Weighted cluster bounds for the extended Hubbard model of linear [N]phenylene

An infinite chain of C6H2 units is modelled by one π orbital on each of the sites A, B, C, D, E, F (carbon). Each cell's bonds, with the far end's cell offset in brackets, are of three types:
  α: A–B, A–F, C–D, D–E, with t = 2.4
  β: B–C, E–F, with t = 2.4
  γ: B–F(1), C–E(1), with t = 2.2
Coordination numbers are 2 for A and D, and 3 for B, C, E and F.

  H = Σ_bonds [−t T_ij + V q_i q_j] + Σ_sites (U/2) q_i²,

with T_ij = Σ_σ (c†_iσ c_jσ + h.c.) and q_i = n_i − 1. Here V = 3 and U = 8. Energies are in eV. There are n = 7/6 electrons per site, or 7 per cell (the neutral chain has 6 per cell, so it is doped), and e is the ground-state energy per site. How well do clusters of 2 to 8 sites bound e from below?

Bounds are rounded outwards (lower ones down, upper ones up), and levels are rounded down unless marked “about”. Unless stated otherwise, gaps and percentages come from the printed numbers.

Single bonds. Sharing each site's terms equally among its bonds writes H − μ Σ q_i, with μ = 9.8, as a sum of two-site operators h.
  α, 4 per cell (1 = A, 2 = B): h = −2.4 T_12 + 3 q_1 q_2 + 2 q_1² + (4/3) q_2² − 4.9 q_1 − (49/15) q_2. With N = 0 to 4 electrons the lowest levels are 14.5, 5.75 − 0.05√2833 ≥ 3.0887, −4.8896, −4.8649 and −11/6.
  β, 2 per cell (1 = B, 2 = C): h = −2.4 T_12 + 3 q_1 q_2 + (4/3)(q_1² + q_2²) − (49/15)(q_1 + q_2). The levels are 12.2, 2.2, −4.9696, −13/3 and −13/15.
  γ, 2 per cell (1 = B, 2 = F): h = −2.2 T_12 + 3 q_1 q_2 + (4/3)(q_1² + q_2²) − (49/15)(q_1 + q_2). The levels are 12.2, 2.4, −4.5699, −62/15 and −13/15.
A cell has ⟨Σ q_i⟩ = 1, so e ≥ [4 × (−4.8896) + 2 × (−4.9696) + 2 × (−4.5699) + 9.8]/6 ≥ −4.8063.

Upper bounds come from trial states. Uncorrelated sites, filled at random so as to minimize just the on-site terms, have energy 7/9. A Hartree–Fock state in a doubled cell (local spins up to 0.08, hardly any net spin) gives e ≤ −1.6166. Matrix-product states of bond dimension 16, 40 and 100 give e ≤ −1.6906, −1.8094 and −1.8448. A gap is the distance from a lower bound to −1.8448, relative to the energy 7/9 + 1.8448 ≈ 2.6226 gained over the uncorrelated sites.

Anderson's clusters. Averaging a ground state over the lattice's symmetries keeps its energy and gives equivalent terms equal means. The equivalent sites are A ~ D and B ~ C ~ E ~ F. So if a cluster operator h has the same total coefficient, for each type of term, as one cell of H − μ Σ q_i, then 6e − μ = ⟨h⟩, which is at least the lowest level λ of h over all sectors of particle number and Sᶻ. Each bound has its own best μ, and a cluster's means refer to a mixture of the lowest states of h with the right density. Several clusters (I, II, …) may share h, and then their λ add. In equal sharing, each of them counts once for every symmetric copy that it has per cell. The table gives the lower bound on e when each total is shared equally, and when the shares are optimized. Sites are named by position, so B1 is site B of cell 1.
row | sites | shape | bonds | largest sector | equal weights | optimized | gap | seconds
(a) | A0 B0 C0; B0 C0 E1 | path; path | 1α 1β; 1β 1γ | 9 | −4.4856 | −3.7386 | 72% | 0.2
(b) | A0 B0 C0; A0 B0 F1 | path; path | 1α 1β; 1α 1γ | 9 | −3.6089 | −3.4164 | 60% | 0.2
(c) | A0 B0 C0 E1 | path | 1α 1β 1γ | 36 | −3.7290 | −3.4419 | 61% | 0.1
(d) | A0 B0 C0 F1 | star | 1α 1β 1γ | 36 | −3.1719 | −2.6418 | 30% | 0.1
(e) | A0 B0 C0 E1 F1 | 4-ring, one dangling site | 1α 2β 2γ | 100 | −3.6661 | −2.6012 | 29% | 0.3
(f) | A0 B0 C0 F0 F1 | tree | 2α 1β 1γ | 100 | −3.1322 | −2.3943 | 21% | 0.3
(g) | A0 B0 C0 D0 E1 F1 | 4-ring, two dangling sites | 2α 2β 2γ | 400 | −2.9997 | −2.5068 | 25% | 0.5
(h) | A0 B0 C0 D0 E0 F0 E1 | 6-ring, one dangling site | 4α 2β 1γ | 1225 | −2.8945 | −2.3407 | 19% | 3
(i) | A0 B0 C0 D0 A1 E1 F1 | 4-ring, three dangling sites | 3α 2β 2γ | 1225 | −2.6732 | −2.4138 | 22% | 3
(j) | A0 B0 C0 D0 E0 F0 E1 F1 | 4-ring, 6-ring | 4α 3β 2γ | 4900 | −2.3072 | −2.1326 | 11% | 10
(k) | A0 B0 C0 D0 A1 D1 E1 F1 | 4-ring, four dangling sites | 4α 2β 2γ | 4900 | −2.3090 | −2.3090 | 18% | 2
With equal weights (c) and (e) each lose to some smaller cluster. At equal size, optimized (f) beats (e) despite having fewer bonds.

Number the sites as listed, from 1. Row (a) has bonds α 12, β 23 in I and β 12, γ 23 in II. Its optimized weights, at μ = 5.96, round to
  h on I = −9.6 T_12 − 2.91 T_23 + 8 q_1² + 8.09 q_2² + 0.69 q_3² + 12 q_1 q_2 + 3.46 q_2 q_3 − 11.92 q_1 − 13.46 q_2 − 0.01 q_3.
  h on II = −1.89 T_12 − 4.4 T_23 + 0.23 q_1² + 5.13 q_2² + 1.86 q_3² + 2.54 q_1 q_2 + 6 q_2 q_3 − 0.03 q_1 − 6.19 q_2 − 4.15 q_3.
With 0, 1, 2, … electrons the lowest levels are about 57.63, 13.10, −17.44, −18.909, −18.911, −12.21, 6.85 on I; 26.13, 4.14, −9.475, −9.482, −9.482, −5.31, 5.39 on II. The proved minima give e ≥ [−18.9106 − 9.4818 + 5.96]/6 ≥ −3.7388. A separate certificate, not shown, has less rounded coefficients, and its own minima over all particle numbers give −3.7386.

Row (e) has bonds α 12, β 23 45, γ 25 34. Its optimized weights, at μ = 4.57, round to
  h = −9.6 T_12 − 4.13 T_23 − 0.67 T_45 − 3.68 T_25 − 0.72 T_34 + 8 q_1² + 13.68 q_2² + 1.1 q_3² + 0.14 q_4² + 1.08 q_5² + 12 q_1 q_2 + 5.9 q_2 q_3 + 0.1 q_4 q_5 + 6.09 q_2 q_5 − 0.09 q_3 q_4 − 9.14 q_1 − 15.29 q_2 − 1.22 q_3 − 0.41 q_4 − 1.36 q_5.
The levels are about 75.42, 18.51, −16.11, −18.71, −20.166, −20.173, −20.178, −20.183, −19.97, −8.26, 20.58. The proved minimum gives e ≥ [−20.1826 + 4.57]/6 = −2.6021. A separate certificate with less rounded coefficients gives −2.6012.

Row (f) has bonds α 12 14, β 23, γ 25. Its optimized weights, at μ = 3.85, round to
  h = −7.73 T_12 − 1.87 T_14 − 4.8 T_23 − 4.4 T_25 + 8 q_1² + 11.88 q_2² + 1.3 q_3² + 1.66 q_4² + 1.16 q_5² + 7.48 q_1 q_2 + 4.52 q_1 q_4 + 6 q_2 q_3 + 6 q_2 q_5 − 7.7 q_1 − 10.27 q_2 − 1.34 q_3 − 2.51 q_4 − 1.28 q_5.
The levels are about 71.10, 25.06, −4.85, −13.31, −18.210, −18.213, −18.219, −18.221, −16.24, −2.25, 24.90. The proved minimum gives e ≥ [−18.2213 + 3.85]/6 ≥ −2.3953. A separate certificate with less rounded coefficients gives −2.3943.

Row (h) has bonds α 12 16 34 45, β 23 56, γ 37. In its certificate, at μ = 3.89, h is the sum over rows of the coefficient times the average of the operators.
operators | equal share | mean at equal shares (uncertified) | optimized coefficient, rounded
T_ij on α bonds, total −9.6:
  T_12 | 1/4 | 1.39 | −0.65
  T_16 | 1/4 | 1.11 | −0.75
  T_34 | 1/4 | 0.62 | −6.72
  T_45 | 1/4 | 1.32 | −1.48
T_ij on β bonds, total −4.8:
  T_23 | 1/2 | 0.62 | −4.21
  T_56 | 1/2 | 1.23 | −0.59
q_i² on A and D, total 8:
  q_1² | 1/2 | 0.41 | 1.75
  q_4² | 1/2 | 0.53 | 6.25
q_i² on B, C, E and F, total 16:
  q_2² | 1/5 | 0.47 | 1.47
  q_3² | 1/5 | 0.54 | 10.8
  q_5² | 1/5 | 0.45 | 1.81
  q_6² | 1/5 | 0.49 | 0.53
  q_7² | 1/5 | 0.57 | 1.39
q_i q_j on α bonds, total 12:
  q_1 q_2 | 1/4 | −0.22 | 1.46
  q_1 q_6 | 1/4 | −0.18 | 0.85
  q_3 q_4 | 1/4 | −0.20 | 5.89
  q_4 q_5 | 1/4 | −0.26 | 3.8
q_i q_j on β bonds, total 6:
  q_2 q_3 | 1/2 | −0.18 | 5.28
  q_5 q_6 | 1/2 | −0.25 | 0.72
q_i on A and D, total −7.78:
  q_1 | 1/2 | 0.02 | −1.77
  q_4 | 1/2 | 0.44 | −6.01
q_i on B, C, E and F, total −15.56:
  q_2 | 1/5 | 0.32 | −2.12
  q_3 | 1/5 | −0.23 | −9.12
  q_5 | 1/5 | −0.11 | −2.52
  q_6 | 1/5 | 0.30 | −0.71
  q_7 | 1/5 | 0.39 | −1.09
The terms that leave no choice add −4.4 T_37 + 6 q_3 q_7.
The levels are about 71.34, 30.65, 4.95, −3.32, −9.23, −14.47, −17.35, −17.80, −17.935, −17.931, −17.07, −14.78, −12.02, 0.53, 24.66. The proved minimum gives e ≥ [−17.9353 + 3.89]/6 ≥ −2.3409. A separate certificate with less rounded coefficients gives −2.3407. Equal weights let ⟨T_12⟩ exceed ⟨T_34⟩ by 0.77, and the optimum brings both to about 1.15.

Reweighting (h) gains 0.5538, or 53% of its gap at equal weights. By the unrounded bounds of separate runs, reweighting only T_ij gives 52% of that gain, only q_i gives 22%, only q_i² gives 5% and only q_i q_j gives 2%. Reweighting all but T_ij gives 51%, all but q_i gives 65%, all but q_i² gives 80% and all but q_i q_j gives 92%.

The gap 0.4959 of (h) splits among the terms of H by the difference of their uncertified means:
term | coefficient per site | mean in the bound | in the best trial state | part of the gap
T_ij on α bonds | −1.6 | 1.1495 | 1.1863 | −0.059
T_ij on β bonds | −0.8 | 0.9067 | 0.6973 | 0.168
T_ij on γ bonds | −11/15 | 1.1890 | 0.7770 | 0.302
q_i² on A and D | 4/3 | 0.4087 | 0.4056 | −0.004
q_i² on B, C, E and F | 8/3 | 0.4486 | 0.4302 | −0.049
q_i q_j on α bonds | 2 | −0.1572 | −0.1607 | −0.007
q_i q_j on β bonds | 1 | −0.1397 | −0.0905 | 0.049
q_i q_j on γ bonds | 1 | −0.1912 | −0.0953 | 0.096

Result: −2.1326 ≤ e ≤ −1.8448 eV, a gap of 11%. The lower bound comes from row (j), by a separate certificate that is not shown. The best mean-field energy found, −1.6166, is too high by 0.2282 to 0.5160.